Delsarte–Yudin bounds for 8 particles on a circle with the flat-topped repulsion exp(−(r/1.2)⁸)

N = 8 classical particles lie on the unit circle in ℝ², and r is the chord between two. The energy E sums exp(−(r/1.2)⁸) over all 28 pairs, and E₀ is its minimum. Particles may coincide.

Bounds, including those on the energy's second difference in N, are rounded outwards (lower ones down, upper ones up). Gaps and the slack on the trial come from the printed bounds.

Write exp(−(r/1.2)⁸) as f(t), with t = x·y = 1 − r²/2. For a pair at the angle θ put P_k(t) = cos kθ. By the addition theorem, each structure factor S_k = 1 + (1/4) Σ_pairs P_k(t) is a sum of squares. For h = Σ c_k P_k,
E = 32 c₀ − 4 h(1) + Σ_pairs (f − h) + 4 Σ_(k≥1) c_k S_k,
so E₀ ≥ 32 c₀ − 4 h(1) if h ≤ f and c₁, c₂, … ≥ 0. Numerically f = 0.384 + 0.583 P₁ + 0.194 P₂ − 0.0839 P₃ − 0.114 P₄ − 0.0140 P₅ + 0.0451 P₆ + … The negative P₃ term rules out h = f.

Linear programs find h, and interval arithmetic proves h ≤ f. The dual optimum (uncertified) gives a particle w partners at each contact point t, and its first negative S_k shows the least degree worth trying next.
degree | t (w) with w ≥ 0.01 | f(t) | lower bound | next S_k ≤ −0.002 (k ≤ 30) | seconds
1 | −0.143 (7) | 0.002 | 0.04 | S₂ = −5.7 | 0.04
2 | −1 (2.1), 0.036 (4), 1 (0.93) | <10⁻¹², 0.04, 1 | 4.3455 | S₃ = −0.57 | 0.01
3 | −1 (2), 0 (4), 1 (1) | <10⁻¹², 0.024, 1 | 4.3873216 | – | 0.03

The best of 300 descents puts the particles on 4 sites, to within r = 0.02: 4 sites holding 2. Pairs of sites lie at t = −1 (×2), 0 (×4). Its S_k start 0, 0, 0, 8.0, 0, 0. Its verified energy gives 4.3873216 ≤ E₀ ≤ 4.3873217. Relative to the upper bound, the gap is 99% at degree 1, 0.95% at 2 and under 0.0001% at 3.

A short certificate is exactly
h = 0.26209 + 0.4651 P₁ + 0.2379 P₂ + 0.0349 P₃,
with h ≤ f proved on 19 subintervals. It has h(1) = 0.99999 against f(1) = 1, so E₀ ≥ 4.386920. Its slack on the trial is 0.000402. From unrounded values, the S_k supply under 0.1% of that. The table shares out the rest, assigning the trial's pairs to the nearest local minimum of f − h.
t | P₁, P₂, P₃ | f | h | pairs | share of slack
−1 | −1, 1, −1 | <10⁻¹² | −0.00001 | 8 | 19.9%
3×10⁻⁵ | 3×10⁻⁵, −1, −9×10⁻⁵ | 0.02422 | 0.02420 | 16 | 70.1%
1 | 1, 1, 1 | 1.00000 | 0.99999 | 4 | 10.0%

The same h gives E₀ ≥ 0.131045N² − 0.499995N for every N.
N | lower | trial's sites × occupancy | upper
6 | 1.717 | 2×2 + 2×1 | 2.188
7 | 2.921 | 3×2 + 1×1 | 3.270
8 | 4.386920 | 4×2 | 4.3873217
9 | 6.114 | 1×3 + 3×2 | 6.472
10 | 8.104 | 2×3 + 2×2 | 8.575
With the best bounds for 8, this puts E₀(9) − 2E₀(8) + E₀(7) between 0.26 and 0.97.

Must particles come close? If all pairs have r ≥ r₀, h ≤ f is only needed there, and degree 30 gives E ≥ 4.39416 for r₀ = 0.02. That exceeds the upper bound, so every ground state has a pair with r < 0.02.